Gap of a valence-bond solid of spins 5/2 and 2

An infinite chain repeats the sites A, B, C, of spins 5/2, 2, 5/2. H = Σhᵢ has P(7/2) + P(9/2) on AB, P(7/2) + P(9/2) on BC and P(3) + P(4) + P(5) on CA, where P(J) projects two neighbours on total spin J. Bound the bulk gap Δ.

All bounds are rounded outwards (lower ones down, upper ones up). The percentage width comes from the printed bounds, as does the percentage after “at least”, which is rounded down.

The ground state Ω has n = 2, 2, 3 spin-½ singlets on AB, BC, CA, which caps J at 5/2, 5/2, 2, and is unique by the AKLT argument. With x = Sᵢ·Sᵢ₊₁:
AB, BC: J = 1/2, 3/2, 5/2, 7/2, 9/2 has x = −7, −11/2, −3, 1/2, 5, so h = −(x + 7)(2x + 11)(x + 3)(6x − 35)/10080
CA: J = 0, 1, 2, 3, 4, 5 has x = −35/4, −31/4, −23/4, −11/4, 5/4, 25/4, so h = (4x + 35)(4x + 31)(4x + 23)(48x² − 408x + 755)/12902400

Upper bounds. The single mode ΣuᵢSᵢᶻΩ is orthogonal to Ω. Sᵢᶻ raises a bond's total spin J by at most 1, so the bond costs K|uᵢ − uᵢ₊₁|², with K the product of the top J's probability, the mean squared matrix element and the first penalty. Correlations are ⟨SᵢᶻSⱼᶻ⟩ = (Sᵢ+1)(Sⱼ+1)/3 times −n/(n+2) for each bond between.
bond | J: probability | squared element | K | −n/(n+2)
AB | 1/2: 3/10, 3/2: 21/50, 5/2: 7/25 | 5/2 → 7/2: 6/7 | 6/25 | −1/2
BC | 1/2: 3/10, 3/2: 21/50, 5/2: 7/25 | 5/2 → 7/2: 6/7 | 6/25 | −1/2
CA | 0: 2/9, 1: 7/15, 2: 14/45 | 2 → 3: 27/20 | 21/50 | −3/5
For uᵢ = (−1)ⁱ a cell has energy 18/5 and squared norm 563/17, so Δ ≤ 306/2815. Multiplying uᵢ by 2, 3, 2 on A, B, C changes these to 468/25 and 2960/17, so Δ ≤ 0.108. Optimizing a plane wave that alters Ω's matrix-product tensors on 1, 2, 3 sites (23, 117, 602 parameters, 3 s) gives Δ ≤ 0.108, 0.0788, 0.0752 at a phase per cell of π. On 2 sites, waves with Sᶻ = 0, 1, 2 give 0.0788, 0.0788, 0.206.

On three sites the penalized spins of the two bonds overlap by 6j symbols. The lowest sectors of h₁ + h₂ with several states in which both bonds can be penalized:
sites | total spin | bond spins | overlaps | least nonzero level
ABC | 2 | 7/2,9/2 × 7/2,9/2 | [[17/45,2√5/63], [2√5/63,1/126]] | (490E² − 791E + 300)(490E² − 1169E + 678) = 0, E = 0.6091
ABC | 3 | 7/2,9/2 × 7/2,9/2 | [[38/63,4√11/63], [4√11/63,5/126]] | (98E² − 133E + 33)(98E² − 259E + 159) = 0, E = (19 − √97)/28
ABC | 4 | 7/2,9/2 × 7/2,9/2 | [[2/3,4√5/21], [4√5/21,5/42]] | (98E² − 119E + 11)(98E² − 273E + 165) = 0, E = (17 − √201)/28
ABC | 5 | 7/2,9/2 × 7/2,9/2 | [[23/63,2√455/63], [2√455/63,5/18]] | 9/14
BCA | 1 | 7/2 × 3 | [[√70/35]] | 35E² − 70E + 33 = 0, E = (35 − √70)/35
BCA | 2 | 7/2,9/2 × 3,4 | [[22√7/105,8√5/105], [√35/42,1/42]] | 8575E⁴ − 34300E³ + 48391E² − 28182E + 5517 = 0, E = 0.4030
BCA | 3 | 7/2,9/2 × 3,4,5 | [[29√210/630,13√2/42,√33/63], [√2310/126,√22/42,√3/126]] | (E − 1)(48020E⁴ − 192080E³ + 249557E² − 114954E + 9900) = 0, E = 0.1104
BCA | 4 | 7/2,9/2 × 3,4,5 | [[√154/42,3√10/14,√35/21], [√770/42,3√2/14,√7/42]] | (E − 1)(E − 2)(196E² − 392E + 165) = 0, E = (14 − √31)/14
CAB has the same least levels as BCA.
Over all sectors, listed or not, the nonzero levels are at least 0.1008 on ABC; 0.1103 on BCA and CAB. As H² ≥ Σ(hᵢ + hᵢ₊₁)² − Σhᵢ², and h² is at most its largest weight times h, H² ≥ γH holds with γ, set by AB, equal to 0.1103 + 0.1008 − 1, which is not positive.

Lower bounds. Let εₘ be the least nonzero level of m consecutive terms with open ends. Terms more than 1 apart commute, so their products are ≥ 0, and ‖h‖ ≤ 1. Squaring the block and adding its translates, as Knabe did, then gives Δ ≥ (mεₘ − 1)/(m − 1), which no length below makes positive. More flexibly, a semidefinite program makes Σᵢⱼhᵢhⱼ/(m − |i − j|) − γΣhᵢ/m + Y⊗1 − 1⊗Y ≥ 0 on the block, where Y acts on the excited states of m − 1 terms, within each total spin. Over all translates Y cancels and only distant products are missing, so H² ≥ γH and Δ ≥ γ.
m | largest matrix | εₘ ≥ | its total spin and sites | unknowns in Y | γ | seconds
2 | 5 | 0.1008 | 4, ABC | 7 | fails (≈ −0.78) | 0.06
3 | 22 | 0.0968 | 3/2, ABCA | 139 | fails (≈ −0.062) | 0.3
4 | 105 | 0.0909 | 7/2, ABCAB | 2958 | 0.0614 | 9.7
5 | 470 | 0.0925 | 1, ABCABC | – | not run | 2

What mattered at m = 4. Each version of that inequality is limited by a worst block state (uncertified), whose products at distance 0, 1, … add up to about the best γ, in units of its energy. With Y = 0 it has 16, 34, 34, 16% of its energy on successive terms (averaged over degenerate states), whereas Y forces equal shares, on average over where the block starts.
version | % of its energy in the leading parts of h | products by distance | γ
Y = 0 | CA(3): 29, AB(7/2): 29, BC(7/2): 29, CA(4): 6, the rest: 7 | 1.000, −1.314, 0.171, 0.004 | none
no products beyond distance 1 | AB(7/2): 27, BC(7/2): 27, CA(3): 26, CA(4): 8, the rest: 12 | 1.000, −1.276 | none
full | CA(3): 30, AB(7/2): 29, BC(7/2): 29, CA(4): 5, the rest: 7 | 1.0000, −1.1141, 0.1700, 0.0056 | 0.0614

So 0.0614 ≤ Δ ≤ 0.0752, a width of 18% of the upper bound. The bound from the best explicit u above is too high by at least 43%.